Raising a lower bound with T1 and T2 operators, a few at a time: 6 electrons in 5 orbitals of CoH₂⁻

CoH₂⁻, bent to 120°. It lies in the yz plane. Bond lengths in Å: Co–H2, Co–H3 1.55. We keep 6 electrons in 5 localized ROHF/def2-SVP orbitals of the triplet, and freeze the other 24. Filled in the mean field: 1 = σ(Co–H3), 2 = sd(Co). Half filled: 3 = dxz(Co), 4 = dyz(Co). Empty: 5 = σ*(H2–Co–H3).

Let a_p and b_p remove an up and a down electron from orbital p, and E_pq = a_p†a_q + b_p†b_q. Then H = Σ h_pq E_pq + ½ Σ (pq|rs) (E_pq E_rs − δ_qr E_ps) is defined by these rounded integrals, with h_pq = h_qp and (pq|rs) = (qp|rs) = (rs|pq). Any others are set to zero. That can drop small repulsion integrals. With that and the rounding, this H is only a model of the active space. Energies are in millihartree.
h11 = −2021, h22 = −2707, h33 = −3186, h44 = −3135, h55 = −1676, h12 = 278, h14 = −217, h15 = 78, h24 = 5, h25 = −632, h45 = −7
(11|11) = 523, (11|22) = 322, (11|33) = 349, (11|44) = 356, (11|55) = 329, (22|22) = 628, (22|33) = 709, (22|44) = 695, (22|55) = 400, (33|33) = 951, (33|44) = 853, (33|55) = 444, (44|44) = 898, (44|55) = 443, (55|55) = 350
(12|12) = 16, (13|13) = 3, (14|14) = 13, (15|15) = 61, (23|23) = 30, (24|24) = 24, (25|25) = 79, (34|34) = 35, (35|35) = 11, (45|45) = 13
(11|12) = −23, (11|15) = 95, (11|24) = −7, (11|25) = 45, (22|12) = −71, (22|14) = 46, (22|15) = −49, (22|25) = 164, (33|12) = −82, (33|14) = 62, (33|15) = −57, (33|25) = 198, (44|12) = −85, (44|14) = 65, (44|15) = −55, (44|25) = 197, (55|12) = −34, (55|14) = 17, (55|15) = 6, (55|25) = 71
(12|14) = −9, (12|15) = 7, (12|24) = 2, (12|25) = −33, (13|23) = −3, (13|34) = 4, (13|35) = −4, (14|15) = −9, (14|24) = −5, (14|25) = 19, (14|45) = −6, (15|25) = −17, (15|45) = −4, (23|35) = 12, (24|45) = 11

E₀ is the lowest energy of this finite-basis H for 6 electrons with total spin 1. ⟨H⟩ is linear in the moments γ_pq = ⟨E_pq⟩ and Γ(pq|rs) = ⟨E_pq E_rs⟩ − δ_qr γ_ps, the spin-free one- and two-electron reduced density matrices (RDMs). As H is real, we can take the state to be real, with γ_pq = γ_qp and Γ(pq|rs) = Γ(rs|pq) = Γ(qp|sr). Minimizing ⟨H⟩ over all values of the moments that meet a chosen set of necessary conditions is a semidefinite program, and gives a lower bound (the variational 2-RDM method, or bootstrap).

Our operators are the excitations E_pq, the triplet excitations M_pq = √6 b_p†a_q, the singlet pairs S_pq = b_q a_p + b_p a_q, the triplet pairs T_pq = √6 a_q a_p, the hole pairs S† and T†, and c_p = √2 a_p and c†. The square roots only clear fractions. Averaging a state over all directions of its spin leaves γ and Γ unchanged, so we always do so, for trial states too. Then γ and Γ determine the averages of our operators' products, through ⟨a_p†a_q⟩ = γ_pq/2, ⟨a_p†b_r†b_s a_q⟩ = [2Γ(pq|rs) + Γ(ps|rq)]/6 and ⟨a_p†a_r†a_s a_q⟩ = [Γ(pq|rs) − Γ(ps|rq)]/6, and the same with a and b exchanged.

The N-representability conditions that we impose are:
- Sum rules, two for the number of electrons and one for the total spin: Σ γ_pp = 6, Σ_r Γ(pq|rr) = 5γ_pq and Σ Γ(pq|qp) = −10.
- The square O†O has ⟨O†O⟩ ≥ 0 for every real combination O of the operators in a chosen basis, so that their moment matrix ⟨A†B⟩ is positive semidefinite. It has a block for each type of operator, and the constant 1 counts as type E. Complete blocks give the P (S, T), Q (S†, T†) and G (E, M) conditions.

For a cubic operator O, the three-body terms cancel in the anticommutator {O†, O} = O†O + OO†, which we take as its square. So ⟨{O†, O}⟩ ≥ 0 is one more condition on the same moments (Erdahl). Cubic operators in the basis get blocks of their own, with entries ⟨{A†, B}⟩. The blocks Ec and Ma hold the products E_pq c_r (spin 1/2) and M_pq a_r (spin 3/2), and if complete they give the T2 condition. Sc and Ta hold S_pq c_r (spin 1/2) and T_pq a_r (spin 3/2), and give T1. Not all are independent, as S_pq c_r + S_qr c_p + S_rp c_q = 0. As in the T2′ condition, block Ec can also take linear operators L′ and L″, through ⟨(O + L′)†(O + L′) + (O + L″)(O + L″)†⟩ ≥ 0. We still write this as ⟨{O†, O}⟩, counting L′ and L″ among O's terms and marking them, as in c1′ and c1″.

This H is small enough to diagonalize, so we do that first. To make a trial state, we take the main kets of the exact lowest state, and optimize and round their amplitudes. This trial state, which we don't normalize, gives an upper bound. In its kets, pq creates the singlet pair a_p†b_q† + a_q†b_p†, pp creates a_p†b_p†, and a lone p creates a_p†.
ψ = 500|11 22 3 4⟩ − 58|11 55 3 4⟩ + 55|11 35 2 4⟩ − 28|22 55 3 4⟩ + 26|11 34 2 5⟩ − 17|25 44 1 3⟩ − 14|12 55 3 4⟩ + 11|22 44 1 3⟩ + 10|11 44 2 3⟩ + 10|14 22 3 5⟩ + 7|11 25 3 4⟩ − 6|22 35 1 4⟩ − 5|22 44 3 5⟩ + 4|22 55 1 3⟩ − 2|23 55 1 4⟩
Its energy is U ≈ −8421.585, and its correlation energy, counted from its first ket, is 17.6. The orbitals hold 1.99, 1.96, 1.00, 1.00 and 0.05 electrons. By the gap we mean U minus the lower bound, and by a gain or loss a rise or fall of the lower bound. We also use E₀ to judge our progress and decide when to stop.

We start with every linear and quadratic operator in the basis. The bound is then −8426.18.

At each step we look for single operators or small groups that would rule out the current minimizer, and shortlist them, mainly by cheap estimates that use ψ. We try each candidate by solving again, and keep the one that raises the bound most per operator. Those that we show or work through are picked afterwards: the winner, and a sample that favours large gains and violations. Choices are made before rounding, and ties or very near ties are broken arbitrarily. Gains, losses and computed bounds follow from the rounded gaps, so a very small gain or loss shows as zero. Moments, matrix entries, weights and other diagnostics are each rounded from unrounded values, so they can disagree in the last digits, or show as zero when small. Numbers are computed in floating point unless they are called proved. Proved bounds are rounded outwards, and the windows between them come from the printed numbers, as do percentages. By the minimizer we mean the optimal moments, taken near their analytic centre if they aren't unique.

The dual solution is a certificate: it writes ⟨H⟩ as the bound plus nonnegative terms, such as weighted squares. A term's slack is its value in ψ, so the slacks add up to the gap and show where the bound, or ψ, falls short. In a tight certificate, an operator's square can therefore have a large weight only if the operator nearly annihilates ψ. A certificate's split into squares isn't unique, so squares that we quote in different places can come from different splits.

Step 1. The gap is 4.59. We try 22 candidates, and show 10.
Slack in each block or other part of the certificate, leaving out any that rounds to zero: E 2.06, M 0.54, S 0.19, S† 1.28, T 0.31, T† 0.21.
Terms with most slack, taking at most one from each block: the square of E25 − 0.88 E11 − 0.84 E55 + 2.82 + … with weight 97 has 1.0; the square of S23† − 0.14 S13† + 0.1 S35† − 0.04 S34† with weight 46 has 0.6.
(a) The minimizer has Γ(11|22) = 3.82 (3.89 in ψ) and Γ(12|21) = −1.91 (−1.94 in ψ; coefficient 16 in ⟨H⟩, counting every term with this moment). For A = T12a5,
⟨{A†, A}⟩ = 6 − 3γ11 − 3γ22 − 3γ55 + Γ(11|22) + Γ(11|55) − Γ(12|21) − Γ(15|51) + Γ(22|55) − Γ(25|52) = −0.020
So O = A has ⟨{O†, O}⟩ = −0.020, against 0.026 in ψ.
Adding T12a5 gains 0.32.
(b) The minimizer has Γ(24|42) = −1.012 (−0.983 in ψ; coefficient 24 in ⟨H⟩) and Γ(22|55) = 0.016 (0.034 in ψ). For A = E42c5,
⟨{A†, A}⟩ = 2γ44 + Γ(22|55) + 2Γ(24|42) − Γ(44|55) = −0.038
So O = A has ⟨{O†, O}⟩ = −0.038, against 0.020 in ψ.
Adding E42c5 gains 0.15.
(c) The minimizer has Γ(24|42) = −1.012 (−0.983 in ψ; coefficient 24 in ⟨H⟩). For A = E42c5, B = E45c2 and C = E45c5,
⟨{A†, A}⟩ = 2γ44 + Γ(22|55) + 2Γ(24|42) − Γ(44|55) = −0.038
⟨{A†, B}⟩ = −γ44 − Γ(24|42) + Γ(25|52) − Γ(45|54) = 0.026, ⟨{B†, B}⟩ = 2γ44 − Γ(22|44) + Γ(22|55) + 2Γ(45|54) = 0.04
⟨{A†, C}⟩ = Γ(24|45) + Γ(25|55) = −0.05, ⟨{B†, C}⟩ = −Γ(24|45) − Γ(25|44) + Γ(25|55) = 0.18, ⟨{C†, C}⟩ = γ44 − Γ(44|55) + Γ(55|55) = 1.00
So O = A − 0.5B + 0.1C has ⟨{O†, O}⟩ = −0.072, against 0.035 in ψ.
Adding E42c5, E45c2 and E45c5 gains 0.18, and separately they gain 0.15, 0.00 and 0.00.
Gains from other candidates: E42c2, E42c5 and E45c2 → 0.19; M33a5, M44a5 and M52a5 → 0.51; S11c5 and S22c5 → 0.27; S11c5, S22c5 and S24c5 → 0.41; S12c5 and S15c2 → 0.15; S15c2 and S22c1 → 0.17; S25c1 and S55c1 → 0.24.
We keep T12a5, which takes three electrons from σ(Co–H3), sd(Co) and σ*(H2–Co–H3).

Step 2. The gap is 4.27. We try 22 candidates, and show 12.
(a) The minimizer has Γ(22|22) = 1.89 (1.94 in ψ) and γ55 = 0.066 (0.053 in ψ). For A = S22c5 and B = S11c5,
⟨{A†, A}⟩ = 8 − 8γ22 − 4γ55 + 4Γ(22|22) + 4Γ(22|55) = −0.007
⟨{A†, B}⟩ = 4Γ(12|12) = 0.072, ⟨{B†, B}⟩ = 8 − 8γ11 − 4γ55 + 4Γ(11|11) + 4Γ(11|55) = 0.16
So O = A − 0.4B has ⟨{O†, O}⟩ = −0.039, against 0.015 in ψ.
Adding S11c5 and S22c5 gains 0.15, and separately they gain 0.00 and 0.01.
(b) The minimizer has Γ(22|22) = 1.89 (1.94 in ψ) and γ55 = 0.066 (0.053 in ψ). For A = S22c5, B = S55c1, C = S11c5 and D = S22c1,
⟨{A†, A}⟩ = 8 − 8γ22 − 4γ55 + 4Γ(22|22) + 4Γ(22|55) = −0.007
⟨{A†, B}⟩ = −4Γ(12|52) = 0.000, ⟨{B†, B}⟩ = 8 − 4γ11 − 8γ55 + 4Γ(11|55) + 4Γ(55|55) = 0.14
⟨{A†, C}⟩ = 4Γ(12|12) = 0.072, ⟨{B†, C}⟩ = 4γ15 − 4Γ(11|15) − 4Γ(15|55) = 0.03, ⟨{C†, C}⟩ = 8 − 8γ11 − 4γ55 + 4Γ(11|11) + 4Γ(11|55) = 0.16
⟨{A†, D}⟩ = −4γ15 + 4Γ(15|22) = −0.05, ⟨{B†, D}⟩ = 4Γ(25|25) = −1.05, ⟨{C†, D}⟩ = −4Γ(12|52) = 0.00, ⟨{D†, D}⟩ = 8 − 4γ11 − 8γ22 + 4Γ(11|22) + 4Γ(22|22) = 7.56
So O = A + 0.5B − 0.4C + 0.1D has ⟨{O†, O}⟩ = −0.055, against 0.024 in ψ.
Adding S11c5, S22c1, S22c5 and S55c1 gains 0.52.
Gains from other candidates: E42c5 → 0.07; E42c5, E45c2 and E45c5 → 0.11; M33a5, M44a5, M51a5 and M52a5 → 0.32; M33a5, M44a5 and M52a5 → 0.19; S12c5 and S22c5 → 0.08; S12c5 and S24c5 → 0.13; S22c4, S24c5, S45c2 and S55c4 → 0.14; S24c5 → 0.02; S24c5 and S55c4 → 0.08; S25c1 and S55c1 → 0.15.
We keep S11c5, S22c1, S22c5 and S55c1. To see why S55c1 and S22c1 go together, note that S55c1|11 55 3 4⟩ = S22c1|11 22 3 4⟩. These kets have amplitudes −58 and 500 in ψ, so they cancel in S55c1 + 0.12 S22c1. Its square averages to 0.0076 in ψ, against 0.11 for S55c1 alone. The new certificate has S22c1 in the square of S55c1 + 0.8 S22c5 − 0.39 S11c5 + 0.14 S22c1, with weight 14, and its cross terms with S22c1 supply 16 of the coefficient 79 of Γ(25|25) in ⟨H⟩.

Step 3. The gap is 3.75. We try 33 candidates, and show 10.
(a) The minimizer has Γ(11|22) = 3.85 (3.89 in ψ) and γ55 = 0.064 (0.053 in ψ). For A = T12a5 and B = T24a5,
⟨{A†, A}⟩ = 6 − 3γ11 − 3γ22 − 3γ55 + Γ(11|22) + Γ(11|55) − Γ(12|21) − Γ(15|51) + Γ(22|55) − Γ(25|52) = 0
⟨{A†, B}⟩ = 3γ14 + Γ(12|24) − Γ(14|22) − Γ(14|55) + Γ(15|54) = 0.0099, ⟨{B†, B}⟩ = 6 − 3γ22 − 3γ44 − 3γ55 + Γ(22|44) + Γ(22|55) − Γ(24|42) − Γ(25|52) + Γ(44|55) − Γ(45|54) = 0.043
So O = A − 0.2B has ⟨{O†, O}⟩ = −0.0022, against 0.027 in ψ.
Adding T24a5 gains 0.03.
(b) The minimizer has Γ(24|42) = −1.001 (−0.983 in ψ; coefficient 24 in ⟨H⟩) and γ55 = 0.064 (0.053 in ψ). For A = S24c5,
⟨{A†, A}⟩ = 4 − 2γ22 − 2γ44 − 2γ55 + 2Γ(22|44) + Γ(22|55) + 2Γ(24|42) + Γ(44|55) = −0.019
So O = A has ⟨{O†, O}⟩ = −0.019, against 0.019 in ψ.
Adding S24c5 gains 0.11.
(c) The minimizer has γ25 = −0.086 (−0.072 in ψ; coefficient −1264 in ⟨H⟩) and γ55 = 0.064 (0.053 in ψ). For A = S25c1, B = S55c1 and C = S22c1,
⟨{A†, A}⟩ = 4 − 2γ11 − 2γ22 − 2γ55 + Γ(11|22) + Γ(11|55) + 2Γ(22|55) + 2Γ(25|52) = 0.028
⟨{A†, B}⟩ = −4γ25 + 2Γ(11|25) + 4Γ(25|55) = 0.077, ⟨{B†, B}⟩ = 8 − 4γ11 − 8γ55 + 4Γ(11|55) + 4Γ(55|55) = 0.148
⟨{A†, C}⟩ = −4γ25 + 2Γ(11|25) + 4Γ(22|25) = −0.39, ⟨{B†, C}⟩ = 4Γ(25|25) = −1.03, ⟨{C†, C}⟩ = 8 − 4γ11 − 8γ22 + 4Γ(11|22) + 4Γ(22|22) = 7.65
So O = A − B − 0.1C has ⟨{O†, O}⟩ = −0.030, against 0.020 in ψ.
Adding S25c1 gains 0.35.
Gains from other candidates: E22c4 and E24c2 → 0.07; E42c5 → 0.05; M33a5, M44a5 and M52a5 → 0.19; S15c2 → 0.23; S33c1 → 0.01; S33c2 → 0.05; S45c2 → 0.05.
We keep S25c1, which takes three electrons from σ(Co–H3), sd(Co) and σ*(H2–Co–H3). Since S25c1 takes an electron from the nearly empty σ*(H2–Co–H3), and its adjoint puts an electron into the nearly full σ(Co–H3), both nearly annihilate ψ, and its square averages to only 0.024 there. The new certificate has S25c1 in the square of S55c1 − 0.82 S25c1 + 0.56 S22c5 − 0.41 S11c5 + …, with weight 17, and its cross terms with S25c1 supply −23 of the coefficient −68 of Γ(12|55) in ⟨H⟩.

In tables, O combines the new operators, and perhaps some already in the basis, so that its square has a negative average at the minimizer.

Step 4. The gap is 3.40. We try 34 candidates, and show 6.
The minimizer has Γ(24|42) = −0.996 (−0.983 in ψ; coefficient 24 in ⟨H⟩) and Γ(44|55) = 0.067 (0.055 in ψ). For A = E42c5,
⟨{A†, A}⟩ = 2γ44 + Γ(22|55) + 2Γ(24|42) − Γ(44|55) = −0.014
So O = A has ⟨{O†, O}⟩ = −0.014, against 0.020 in ψ.
Adding E42c5 gains 0.04.
Other candidates:
add | O | ⟨{O†, O}⟩ | in ψ | gain
M33a5, M44a5, M52a5 | M52a5 − 0.1 M33a5 − 0.06 M44a5 | −0.025 | 0.026 | 0.37
S24c5 | S24c5 | −0.013 | 0.019 | 0.28
S45c2 | S25c1 + 0.4 S22c5 − 0.4 S45c2 + 0.06 S22c1 | −0.0046 | 0.012 | 0.02
S55c2 | S55c1 + 0.6 S22c5 − 0.4 S55c2 − 0.3 S11c5 + 0.13 S22c1 | −0.0030 | 0.010 | 0.01
S55c4 | S25c1 + 0.3 S22c5 + 0.05 S22c1 + 0.05 S55c4 | −0.0053 | 0.0068 | 0.05
We keep S24c5, which takes three electrons from sd(Co), dyz(Co) and σ*(H2–Co–H3). Since S24c5 takes an electron from the nearly empty σ*(H2–Co–H3), and its adjoint puts an electron into the nearly full sd(Co), both nearly annihilate ψ, and its square averages to only 0.019 there. The new certificate has S24c5 in the square of S55c1 − 0.96 S25c1 − 0.57 S24c5 + 0.4 S22c5 + …, with weight 18.

Step 5. The gap is 3.12. We try 33 candidates, and show 8.
The minimizer has γ55 = 0.060 (0.053 in ψ) and γ14 = 0.037 (0.024 in ψ; coefficient −434 in ⟨H⟩). For A = S24c5, B = S25c1, C = S55c4 and D = S22c1,
⟨{A†, A}⟩ = 4 − 2γ22 − 2γ44 − 2γ55 + 2Γ(22|44) + Γ(22|55) + 2Γ(24|42) + Γ(44|55) = 0.0051
⟨{A†, B}⟩ = γ14 − Γ(12|24) − Γ(14|22) + Γ(15|54) = −0.0057, ⟨{B†, B}⟩ = 4 − 2γ11 − 2γ22 − 2γ55 + Γ(11|22) + Γ(11|55) + 2Γ(22|55) + 2Γ(25|52) = 0.0272
⟨{A†, C}⟩ = 2γ25 − 2Γ(24|45) − 2Γ(25|44) − 2Γ(25|55) = 0.141, ⟨{B†, C}⟩ = 2Γ(14|25) = −0.189, ⟨{C†, C}⟩ = 8 − 4γ44 − 8γ55 + 4Γ(44|55) + 4Γ(55|55) = 3.96
⟨{A†, D}⟩ = 2Γ(15|24) = 0.079, ⟨{B†, D}⟩ = −4γ25 + 2Γ(11|25) + 4Γ(22|25) = −0.376, ⟨{C†, D}⟩ = 0, ⟨{D†, D}⟩ = 8 − 4γ11 − 8γ22 + 4Γ(11|22) + 4Γ(22|22) = 7.71
So O = A − 0.9B − 0.08C − 0.06D has ⟨{O†, O}⟩ = −0.0094, against 0.020 in ψ.
Adding S55c4 gains 0.04.
Other candidates:
add | O | ⟨{O†, O}⟩ | in ψ | gain
E23c5, E52c3, E53c2, E53c5, E55c3 | E53c5 + 0.4 E55c3 + 0.1 E23c5 + 0.1 E52c3 + 0.1 E53c2 | −0.032 | 0.0082 | 0.37
M33a5, M44a5, M52a5 | M52a5 − 0.1 M33a5 − 0.06 M44a5 | −0.021 | 0.026 | 0.30
S11c2 | S25c1 + 0.8 S22c5 − 0.4 S55c1 − 0.22 S11c5 − 0.03 S11c2 | −0.0015 | 0.015 | 0.01
S13c5, S22c3, S23c5, S35c2, S55c3 | S35c2 − 0.9 S23c5 + 0.3 S13c5 − 0.1 S22c3 + 0.1 S55c3 | −0.11 | 0.018 | 0.80
S14c5 | S24c5 − 0.3 S14c5 + 0.3 S25c1 | −0.0032 | 0.017 | 0.07
S22c3, S23c5, S35c2, S55c3 | S35c2 − 0.9 S23c5 − 0.1 S22c3 + 0.1 S55c3 | −0.10 | 0.022 | 0.60
S45c2 | S55c1 + 0.9 S22c5 − 0.5 S11c5 − 0.5 S45c2 + 0.14 S22c1 | −0.012 | 0.025 | 0.07
We keep S13c5, S22c3, S23c5, S35c2 and S55c3. The new certificate has S55c3 in the square of S23c5 − 0.71 S35c2 − 0.37 S13c5 − 0.1 S55c3 + …, with weight 14, and its cross terms with S55c3 supply 10 of the coefficient 24 of Γ(23|35) in ⟨H⟩.

Step 6. The gap is 2.324. We try 49 candidates, and show 9.
Terms with most slack: the square of S45 + 0.16 S24 − 0.08 S25 − 0.05 S14 + … with weight 22 has 0.38; the square of E55 + 0.93 E11 − 0.92 E25 − 3.71 + … with weight 59 has 0.35; the square of S55c1 − 0.53 S25c1 − 0.51 S24c5 + 0.46 S22c5 + … with weight 28 has 0.32.
(a) The minimizer has Γ(22|33) = 1.940 (1.955 in ψ). For A = S33c2,
⟨{A†, A}⟩ = 8 − 4γ22 − 8γ33 + 4Γ(22|33) + 4Γ(33|33) = −0.033
So O = A has ⟨{O†, O}⟩ = −0.033, against 0 in ψ.
Adding S33c2 gains 0.147.
(b) The minimizer has γ55 = 0.058 (0.053 in ψ). For A = S44c5,
⟨{A†, A}⟩ = 8 − 8γ44 − 4γ55 + 4Γ(44|44) + 4Γ(44|55) = −0.013
So O = A has ⟨{O†, O}⟩ = −0.013, against 0.0093 in ψ.
Adding S44c5 gains 0.059.
(c) The minimizer has Γ(45|54) = −0.027 (−0.014 in ψ; coefficient 13 in ⟨H⟩) and Γ(24|42) = −0.998 (−0.983 in ψ; coefficient 24 in ⟨H⟩). For A = S45c2, B = S24c5, C = S22c4 and D = S55c4,
⟨{A†, A}⟩ = 4 − 2γ22 − 2γ44 − 2γ55 + Γ(22|44) + Γ(22|55) + 2Γ(44|55) + 2Γ(45|54) = 0.029
⟨{A†, B}⟩ = −2 + γ22 + γ44 + γ55 − Γ(22|44) − Γ(24|42) + Γ(25|52) − Γ(44|55) − Γ(45|54) = 0.005, ⟨{B†, B}⟩ = 4 − 2γ22 − 2γ44 − 2γ55 + 2Γ(22|44) + Γ(22|55) + 2Γ(24|42) + Γ(44|55) = 0.001
⟨{A†, C}⟩ = 2γ25 − 2Γ(22|25) − 2Γ(24|45) − 2Γ(25|44) = 0.33, ⟨{B†, C}⟩ = 2γ25 − 2Γ(22|25) + 2Γ(24|45) = −0.12, ⟨{C†, C}⟩ = 8 − 8γ22 − 4γ44 + 4Γ(22|22) + 4Γ(22|44) = 3.98
⟨{A†, D}⟩ = 2γ25 + 2Γ(24|45) − 2Γ(25|55) = −0.31, ⟨{B†, D}⟩ = 2γ25 − 2Γ(24|45) − 2Γ(25|44) − 2Γ(25|55) = 0.13, ⟨{C†, D}⟩ = 4Γ(25|25) = −0.95, ⟨{D†, D}⟩ = 8 − 4γ44 − 8γ55 + 4Γ(44|55) + 4Γ(55|55) = 3.90
So O = A − 0.8B − 0.1C + 0.1D has ⟨{O†, O}⟩ = −0.049, against 0.022 in ψ.
Adding S22c4, S45c2 and S55c4 gains 0.517, and separately they gain 0.050, 0.050 and 0.120.
Gains from other candidates: E41c5 and E42c5 → 0.049; E53c3 → 0.060; S14c5, S45c2 and S55c4 → 0.367; S15c2 → 0.117; S34c2 → 0.002; S45c2 and S55c4 → 0.311.
We keep S22c4, S45c2 and S55c4. Note that S45c2|11 35 2 4⟩ = 0.5 S22c4|11 22 3 4⟩ and S45c2|11 34 2 5⟩ = 0.5 S22c4|11 22 3 4⟩. In ψ, |11 35 2 4⟩, |11 34 2 5⟩ and |11 22 3 4⟩ have amplitudes 55, 26 and 500, so they cancel in S45c2 − 0.081 S22c4. Its square averages to 0.027 in ψ, against 0.054 for S45c2 alone. The new certificate has S22c4 in the square of S45c2 − 0.93 S24c5 + 0.42 S25c1 − 0.08 S22c4 + …, with weight 7.8, and its cross terms with S22c4 supply 5.0 of the coefficient 22 of Γ(24|45) in ⟨H⟩.

Step 7. The gap is 1.807. We try 44 candidates, and show 5.
Slack by part: E 0.59, M 0.17, S 0.02, S† 0.21, T† 0.04, Sc 0.78.
Gains from some candidates: E24c4 → 0.032; S12c4 → 0.032; S14c5 → 0.079; S33c2 → 0.045; S44c5 → 0.030.
A larger group can help where its members can't. So when progress is slow, we may also add many of a block's operators at once, and repeatedly drop those that the certificate needs least. Of the groups along the way that are small enough for one step (never over 14) and keep over 15% of the gain that the pruning starts with, we take the one that gains most per operator. Blocks that are hardly violated or lack fewer than four operators are left out. A dash means that the operators added gain too little to be worth pruning, or that pruning left no such group. In block Ec the pruning starts from only 64 of the missing operators.
block | lowest eigenvalue if complete | missing operators | gain from all | group left by pruning | its gain | per operator
Ec | −0.035 | 135 | 1.521 | E11c5, E32c3, E33c2, E33c5, E41c2, E41c5, E42c2, E42c5, E45c2, E45c5, E52c2, c5′ | 0.330 | 0.028
Ma | −0.0072 | 50 | 0.223 | M11a4, M11a5, M14a5, M21a2, M21a5, M22a5, M24a5, M31a3, M32a3, M41a2, M41a4, M51a2, M51a4 | 0.163 | 0.013
Sc | −0.034 | 36 | 0.747 | S33c2, S45c1 | 0.139 | 0.070
We keep S14c5, which takes three electrons from σ(Co–H3), dyz(Co) and σ*(H2–Co–H3).

Step 8. The gap is 1.728. We try 43 candidates, and show 8.
add | O | ⟨{O†, O}⟩ | in ψ | gain
E24c4 | E24c4 | −0.0067 | 0.0027 | 0.066
S11c4 | S55c1 + 0.7 S22c5 − 0.37 S11c5 − 0.2 S45c2 + 0.126 S22c1 + 0.02 S11c4 | −0.00046 | 0.011 | 0.030
S12c5 | S12c5 − 0.7 S22c5 − 0.6 S24c5 | −0.0082 | 0.012 | 0.101
S15c2 | S15c2 + S22c5 + 0.5 S25c1 − 0.3 S11c5 | −0.0080 | 0.011 | 0.101
S15c4 | S22c5 + 0.9 S25c1 − 0.4 S15c4 − 0.4 S45c2 − 0.34 S11c5 + 0.05 S22c1 | −0.00087 | 0.022 | 0.024
S33c2 | S33c2 | −0.028 | 0 | 0.097
S44c5 | S44c5 | −0.020 | 0.0093 | 0.074
S45c1 | S25c1 + 0.3 S22c5 + 0.19 S14c5 + 0.1 S45c1 + 0.05 S55c4 + 0.046 S22c1 | −0.00023 | 0.0064 | 0.024
We keep S12c5, which takes three electrons from σ(Co–H3), sd(Co) and σ*(H2–Co–H3).

Step 9. The gap is 1.627. We try 41 candidates, and show 6.
Terms with most slack: the square of S55c1 − 0.67 S25c1 + 0.44 S22c5 − 0.34 S11c5 + … with weight 34 has 0.28; the square of E25 − 0.79 E11 − 0.78 E55 + 3.06 + … with weight 72 has 0.22; the square of M15 − 0.79 M25 + 0.11 M52 + 0.11 M22 + … with weight 28 has 0.15.
add | O | ⟨{O†, O}⟩ | in ψ | gain
E43c2 | E43c2 | −0.010 | 0.0030 | 0.060
S14c2, S44c5 | S44c5 + 0.1 S14c2 | −0.033 | 0.0026 | 0.160
S33c1 | S55c1 + 0.4 S33c1 + 0.3 S22c5 − 0.2 S11c5 + 0.12 S22c1 + 0.02 S55c4 | −0.0023 | 0.0050 | 0.013
S33c2 | S33c2 | −0.029 | 0 | 0.108
S44c1 | S55c1 + 0.6 S44c1 + 0.5 S25c1 + 0.2 S45c2 + 0.14 S22c1 + 0.08 S55c4 | −0.0037 | 0.014 | 0.016
S44c5 | S44c5 | −0.017 | 0.0093 | 0.039
We keep S33c2, which takes three electrons from sd(Co) and dxz(Co). The new certificate has S33c2 in the square of S55c1 − 0.85 S25c1 − 0.54 S33c2 + 0.19 S22c5 + …, with weight 16, and its cross terms with S33c2 supply 13 of the coefficient 24 of Γ(23|53) in ⟨H⟩.

Step 10. The gap is 1.519. We try 38 candidates, and show 8.
add | O | ⟨{O†, O}⟩ | in ψ | gain
E13c3 | E13c3 | −0.0015 | 0 | 0.008
E24c4, c4′ | E24c4 − 0.03 c4′ | −0.0011 | 0.0024 | 0.003
S11c2 | S55c1 + 0.12 S22c1 + 0.03 S55c4 + 0.026 S11c2 | −0.0012 | 0.00094 | 0.056
S12c4 | S45c2 − 0.9 S24c5 + 0.5 S14c5 − 0.1 S22c4 + 0.1 S55c4 + 0.07 S12c4 | −0.0075 | 0.016 | 0.060
S23c1 | S23c5 − 0.6 S35c2 − 0.5 S13c5 − 0.1 S55c3 + 0.09 S22c3 + 0.04 S23c1 | −0.0018 | 0.016 | 0.017
S33c4 | S33c2 − 0.7 S33c4 | −0.012 | 0 | 0.024
S44c2 | S45c2 − 0.6 S24c5 + 0.5 S14c5 − 0.5 S44c2 − 0.1 S22c4 + 0.1 S55c4 | −0.0070 | 0.016 | 0.013
S55c2 | S55c1 − 0.8 S33c2 − 0.6 S55c2 + 0.1 S22c1 | −0.016 | 0.0014 | 0.083
We keep S55c2, which takes three electrons from sd(Co) and σ*(H2–Co–H3).

Step 11. The gap is 1.436. We try 36 candidates, and show 9.
add | O | ⟨{O†, O}⟩ | in ψ | gain
E24c4 | E24c4 | −0.0034 | 0.0027 | 0.014
S12c3 | S23c5 − 0.7 S35c2 − 0.4 S13c5 + 0.1 S22c3 − 0.1 S55c3 − 0.04 S12c3 | −0.0028 | 0.015 | 0.029
S12c4 | S45c2 − 0.9 S24c5 + 0.5 S14c5 − 0.1 S22c4 + 0.1 S55c4 + 0.07 S12c4 | −0.0075 | 0.016 | 0.062
S12c4, S44c5 | S44c5 − 0.3 S14c5 − 0.06 S12c4 | −0.014 | 0.0071 | 0.108
S14c2, S44c5 | S44c5 + 0.1 S14c2 | −0.021 | 0.0026 | 0.109
S23c1 | S23c5 − 0.6 S35c2 − 0.5 S13c5 − 0.1 S55c3 + 0.09 S22c3 + 0.04 S23c1 | −0.0019 | 0.016 | 0.019
S33c4 | S33c2 − 0.5 S33c4 | −0.0063 | 0 | 0.012
S44c2 | S45c2 − 0.7 S24c5 + 0.5 S14c5 − 0.4 S44c2 − 0.1 S22c4 + 0.1 S55c4 | −0.0056 | 0.017 | 0.017
S44c5 | S44c5 − 0.2 S14c5 | −0.0064 | 0.0094 | 0.018
We keep S12c4, which takes three electrons from σ(Co–H3), sd(Co) and dyz(Co).

Step 12. The gap is 1.374. We try 31 candidates, and show 5.
Gains from some candidates: E24c4 → 0.021; S11c2 → 0.033; S33c1 → 0.008; S44c1 → 0.044; S44c5 → 0.046.
We again add many operators at once and prune them. In block Ec the pruning starts from only 64 of the missing operators.
block | lowest eigenvalue if complete | missing operators | gain from all | group left by pruning | its gain | per operator
Ec | −0.028 | 135 | 1.126 | E11c2, E11c5, E14c5, E25c5, E32c3, E33c2, E35c3, E44c2, E44c5, E45c4, E52c5, E55c2, c5″ | 0.115 | 0.0088
Ma | −0.0057 | 50 | 0.145 | M11a5, M14a5, M21a5, M22a5, M24a5, M31a3, M41a2, M41a4, M51a2, M51a4 | 0.082 | 0.0082
Sc | −0.031 | 31 | 0.314 | S44c5, S45c1 | 0.102 | 0.051
We keep S44c5 and S45c1.

Step 13. The gap is 1.272. We try 30 candidates, and show 6.
Gains from some candidates: E13c3 → 0.006; S11c2 → 0.045; S11c4, S24c1 and S44c1 → 0.077; S12c3 → 0.036; S44c1 → 0.040; S44c2 → 0.015.
We again add many operators at once and prune them. In block Ec the pruning starts from only 64 of the missing operators.
block | lowest eigenvalue if complete | missing operators | gain from all | group left by pruning | its gain | per operator
Ec | −0.019 | 135 | 1.026 | E11c2, E14c5, E25c2, E25c5, E33c2, E35c3, E41c5, E42c1, E44c2, E44c5, E52c2, E52c5, E54c4, E55c2 | 0.046 | 0.0033
Ma | −0.0048 | 50 | 0.134 | M11a5, M12a4, M14a5, M21a2, M21a4, M21a5, M22a5, M24a5, M31a3, M32a3, M41a2, M41a4, M51a2, M51a4 | 0.082 | 0.0059
Sc | −0.016 | 29 | 0.212 | S11c2, S11c4, S23c1, S35c1, S44c1 | 0.152 | 0.030
We keep S11c2, which takes three electrons from σ(Co–H3) and sd(Co).

Steps 14 to 16, showing only what we keep:
step | gap | add | O | ⟨{O†, O}⟩ | in ψ | gain
14 | 1.227 | S44c1 | S55c1 + 0.7 S44c1 − 0.3 S55c2 + 0.1 S22c1 | −0.010 | 0.011 | 0.045
15 | 1.182 | S12c3 | S23c5 − 0.7 S35c2 − 0.4 S13c5 + 0.1 S22c3 − 0.1 S55c3 − 0.04 S12c3 | −0.0031 | 0.015 | 0.036
16 | 1.146 | S11c4 | S44c1 + 0.7 S44c5 + 0.6 S45c1 − 0.06 S12c4 + 0.05 S11c4 | −0.0043 | 0.017 | 0.029

At step 2 we also tried adding many operators at once and pruning them, but got no better small group. With 26 operators added, the bound is −8422.702 and the gap is 1.117. We stop here, after trying two more steps and undoing them, because they gain little per operator. The first one's best candidate, E13c3, would gain only 0.014. Adding many operators at once and pruning them gives no better small group.

Gains from completing one block: Ec → 0.913; Ma → 0.086; Sc → 0.057; Ta → 0.000.
Completing every cubic block would leave a gap of 0.204.

To see which of the first 15 choices still matter, we take each out of the final basis in turn:
operators | gain when added | loss if removed now
T12a5 | 0.32 | 0.000
S11c5, S22c1, S22c5, S55c1 | 0.52 | 1.497
S25c1 | 0.35 | 0.467
S24c5 | 0.28 | 0.612
S13c5, S22c3, S23c5, S35c2, S55c3 | 0.80 | 0.988
S22c4, S45c2, S55c4 | 0.517 | 0.513
S14c5 | 0.079 | 0.060
S12c5 | 0.101 | 0.095
S33c2 | 0.108 | 0.033
S55c2 | 0.083 | 0.086
S12c4 | 0.062 | 0.141
S44c5, S45c1 | 0.102 | 0.120
S11c2 | 0.045 | 0.055
S44c1 | 0.045 | 0.047
S12c3 | 0.036 | 0.041

The sum-of-squares certificate for the conditions that we chose, rounded to rational numbers and verified in exact arithmetic, proves E₀ ≥ −8422.703. These are some of its main squares:
weight | operator | slack
101 | E25 − 0.49 E55 − 0.44 E15 + 1.61 + … | 0.14
40 | S55c1 − 0.53 S25c1 − 0.36 S24c5 + 0.28 S22c5 + … | 0.14
15 | S23c5 − 0.71 S35c2 − 0.33 S13c5 − 0.1 S55c3 + … | 0.20
11 | S25c1 + 0.59 S45c2 − 0.43 S24c5 − 0.37 S55c2 + … | 0.11
8.0 | S22c5 − 0.8 S12c5 − 0.69 S45c2 + 0.37 S24c5 + … | 0.10
2.7 | S24c5 + 0.88 S44c5 − 0.81 S45c2 + 0.57 S45c1 + … | 0.05

With the trial state, we have proved −8422.703 ≤ E₀ ≤ −8421.585, a window of 1.118, or 6.4% of ψ's correlation energy. Our earlier diagonalization gave E₀ ≈ −8421.661, so the lower bound is off by 1.042 and the upper by 0.076.